Bounds along a uniform stretch of BHeH⁶⁺ (line)

Two electrons move in the continuum around fixed nuclei: B, He and H lie on a line in that order, with spacing R. In atomic units Ĥ = h₁ + h₂ + 1/r₁₂ + 14.5/R, with h = −∇²/2 − 5/r_B − 2/r_He − 1/r_H, and the last term of Ĥ is the Coulomb energy among the centres. The point group is C∞v, of whose rotations about the z axis only multiples of 45° are used to sort the states. Enclose the lowest singlet and triplet at R = 0.6, 1 and 1.5, and the two-electron levels between those sizes.

Bounds are rounded outwards (lower ones down, upper ones up), with a²L rounded down and the tangents' coefficients up. Gaps come from the printed numbers.

Certified lower bounds on the lowest few levels of h are:

R | 1σ | 2σ | 1π | 3σ
0.6 | −16.805 | −8.795 | −6.209 | −5.427
1 | −15.027 | −7.519 | −5.356 | −4.774
1.5 | −14.178 | −6.172 | −4.719 | −4.353

The electrons' repulsion is positive, so filling those levels gives a lower bound, called bare. Bazley's bound restores part of the repulsion, by the Cauchy–Schwarz inequality 1/r₁₂ ≥ (Q r₁₂ Q)⁻¹ on a set Q of orbital pairs. Correlated Gaussians give the upper bound. If that lies below Bazley's bound ρ on the next level of the same symmetry (or a later one, if several are treated together), their residual, weighted by the inverse kinetic energy, gives a third lower bound (Temple and Lehmann). The lowest singlet has no node and so is totally symmetric, while for other spins the lower bounds are taken over every symmetry and Gaussians are tried in the likeliest. The leading configurations' weights are uncertified. These first tables omit the Coulomb energy among the centres, and give in brackets the gap to the upper bound as a share of the trial function's mean electron repulsion W.

R | lowest singlet found | W | bare | Bazley | ρ | best enclosure
0.6 | ¹Σ⁺ (1σ)² 98% | 2.771 | −33.610 | −30.932 (9.0%) | −23.983 | [−30.6822299, −30.6822177] (0.00044%)
1 | ¹Σ⁺ (1σ)² 98% | 2.788 | −30.054 | −27.386 (10%) | −21.4 | [−27.0979316, −27.0978954] (0.0013%)
1.5 | ¹Σ⁺ (1σ)² 98% | 2.810 | −28.356 | −25.677 (11%) | −19.515 | [−25.3757085, −25.3756925] (0.00057%)

R | lowest triplet found | W | bare | Bazley | ρ | best enclosure
0.6 | ³Σ⁺ 1σ 2σ 99% | 1.277 | −25.600 | −24.307 (1.7%) | −21.191 | [−24.285002, −24.284863] (0.011%)
1 | ³Σ⁺ 1σ 2σ 99% | 1.002 | −22.546 | −21.525 (1.7%) | −18.808 | [−21.507875, −21.507756] (0.012%)
1.5 | ³Σ⁺ 1σ 2σ 98% | 0.763 | −20.350 | −19.556 (1.8%) | −17.637 | [−19.542681, −19.542513] (0.022%)

R | triplet − singlet with Bazley's bounds | with the best
0.6 | [6.3752177, 6.647137] | [6.3972157, 6.3973669]
1 | [5.5728954, 5.878244] | [5.5900204, 5.5901756]
1.5 | [5.8196925, 6.134487] | [5.8330115, 5.8331955]

Scaling lengths by R turns R²Ĥ into a kinetic energy plus R times a fixed potential, so for the total energy R²E is concave. At each size a, adding the centres' unrounded energy gives totals L ≤ E ≤ U. Chords of a²L bound R²E from below, and the trial function, of kinetic energy T, gives the tangent a²T + a(U − T)R from above. U is raised by 0.0001, which covers the rounding of T for R ≥ a/2.

a | singlet [L, U] | T | a²L | tangent | halfway to the next size
0.6 | [−6.5156, −6.5154] | 21.7987 | −2.3457 | 7.8476 − 16.9884R | E(0.8) ∈ [−11.7, −8.9]
1 | [−12.5980, −12.5977] | 21.8241 | −12.5980 | 21.8241 − 34.4218R | E(1.25) ∈ [−15.4, −13.5]
1.5 | [−15.7091, −15.7089] | 21.9922 | −35.3455 | 49.4825 − 56.5516R | —

a | triplet [L, U] | T | a²L | tangent | halfway to the next size
0.6 | [−0.1184, −0.1180] | 18.6073 | −0.0427 | 6.6987 − 11.2351R | E(0.8) ∈ [−5.6, −3.6]
1 | [−7.0079, −7.0076] | 16.3483 | −7.0079 | 16.3483 − 23.3559R | E(1.25) ∈ [−9.4, −8.2]
1.5 | [−9.8761, −9.8757] | 15.0647 | −22.2213 | 33.8956 − 37.4106R | —